Diffusion coefficient of an exclusion process with longer or concerted jumps

Each site of an infinite chain is empty (0) or holds a particle (1). Strings of adjacent sites change at these rates:
0101 ⇌ 0011: 2 both ways
1100 ⇌ 1010: 2 both ways
1101 ⇌ 1011: 2 both ways
1010 ⇌ 0101: 1/2 both ways
1100 ⇌ 0011: 1 both ways
In equilibrium the sites are independent, and 0, 1 have probabilities 2/3, 1/3. Particles are conserved, so there is no gap: if nothing else is conserved, hydrodynamics predicts that a wave of small wave number k relaxes at the rate Dk². Bound the Green–Kubo coefficient D.

Bounds are rounded outwards (lower ones down, upper ones up). Percentages come from the printed bounds, and the one after “at least” is rounded down.

The density is 1/3, and the particle number's variance per site is χ = 2/9. By the Varadhan–Spohn formula, Dχ is the infimum of ΣPc(d + δG)². The sum is over the forward moves, of probability P, rate c and particle displacement d, and δG is the change in any weighted count G of local patterns. G = 0 gives Dχ ≤ (4/81)(2) + (4/81)(2) + (2/81)(2) + (4/81)(1/2)(4) + (4/81)(16) = 92/81, so D ≤ 46/9.

Upper bounds. Let N count a pattern, with * for any site. Scaling one count optimally removes b²/A, where b = ΣPc·d·δG and A = ΣPc·δG². For G = N(1*11) − N(11*1), the flux Pc splits by (d, δG) as (1, −1): 640/6561, (1, 0): 692/6561, (1, 1): 224/6561, (1, 2): 64/6561, (2, 0): 98/6561, (2, 1): 56/6561, (2, 2): 8/6561, (4, −2): 16/6561, (4, −1): 112/6561, (4, 0): 196/6561. The distinct gains from a pattern of up to 4 sites that contains no 0, alone or less its mirror image:
G | b | A | D ≤
N(1*11) | −40/729 | 836/6561 | 5.005
N(1*11) − N(11*1) | −80/729 | 1384/6561 | 4.855

Lower bounds. Take other reversible rates a, of either sign, on the same moves, such that forward minus backward rates in a window equal h(window less its last site) − h(window less its first). Then ΣPa·δG = 0 for every G, and Cauchy–Schwarz gives Dχ ≥ (ΣPad)²/Σ(Pa²/c).
With each rule padded to 4 sites, take a = 3 for 0101→0011, 3 for 1100→1010, 13 for 1101→1011, 4 for 1010→0101, 11 for 1100→0011. Then h = 14[*11] + [1*1] + 14[11*] − 15[111], where brackets test a pattern. So Dχ ≥ (86/27)²/(817/81), and D ≥ 86/19.
With each rule padded to 6 sites, take a = 7 for 001010→000110, 2 for 001011→000111, 8 for 101010→100110, 3 for 101011→100111, 7 for 011000→010100, 8 for 011001→010101, 2 for 111000→110100, 3 for 111001→110101, 21 for 011010→010110, 15 for 011011→010111, 15 for 111010→110110, 9 for 111011→110111, 5 for 010100→001010, 6 for 010101→001011, 6 for 110100→101010, 7 for 110101→101011, 18 for 011000→000110, 17 for 011001→000111, 17 for 111000→100110, 16 for 111001→100111. Then h = 25[**11*] − 6[**111] − 2[*1*1*] + 6[*1*11] + 25[*11**] − 29[*111*] + 6[11*1*] − 6[111**]. So Dχ ≥ (134/27)²/(17285/729), and D ≥ 4.674.

Optimizing over all patterns, or all such rates, within a window:
sites | independent choices of a | D ≥ | D ≤ | seconds
2 | – | – | 5.112 | <0.01
3 | – | – | 5.112 | <0.01
4 | 3 | 4.526 | 4.855 | 0.01
5 | – | – | 4.849 | 0.03
6 | 8 | 4.676 | 4.842 | 0.1
7 | – | – | 4.839 | 0.6
8 | 26 | 4.808 | 4.838 | 2
10 | 98 | 4.825 | – | 2

So 4.825 ≤ D ≤ 4.838, a width of 0.27% of the upper bound. The uncorrelated estimate G = 0 is too high by at least 5.6%. With the same rates at other densities (a on 8 sites, G on 7):
density | bound from G = 0 | D ≥ | D ≤
1/19 | 1.103 | 1.088 | 1.090
1/7 | 2.735 | 2.646 | 2.654
3/5 | 6.000 | 5.613 | 5.659
9/11 | 4.612 | 4.447 | 4.468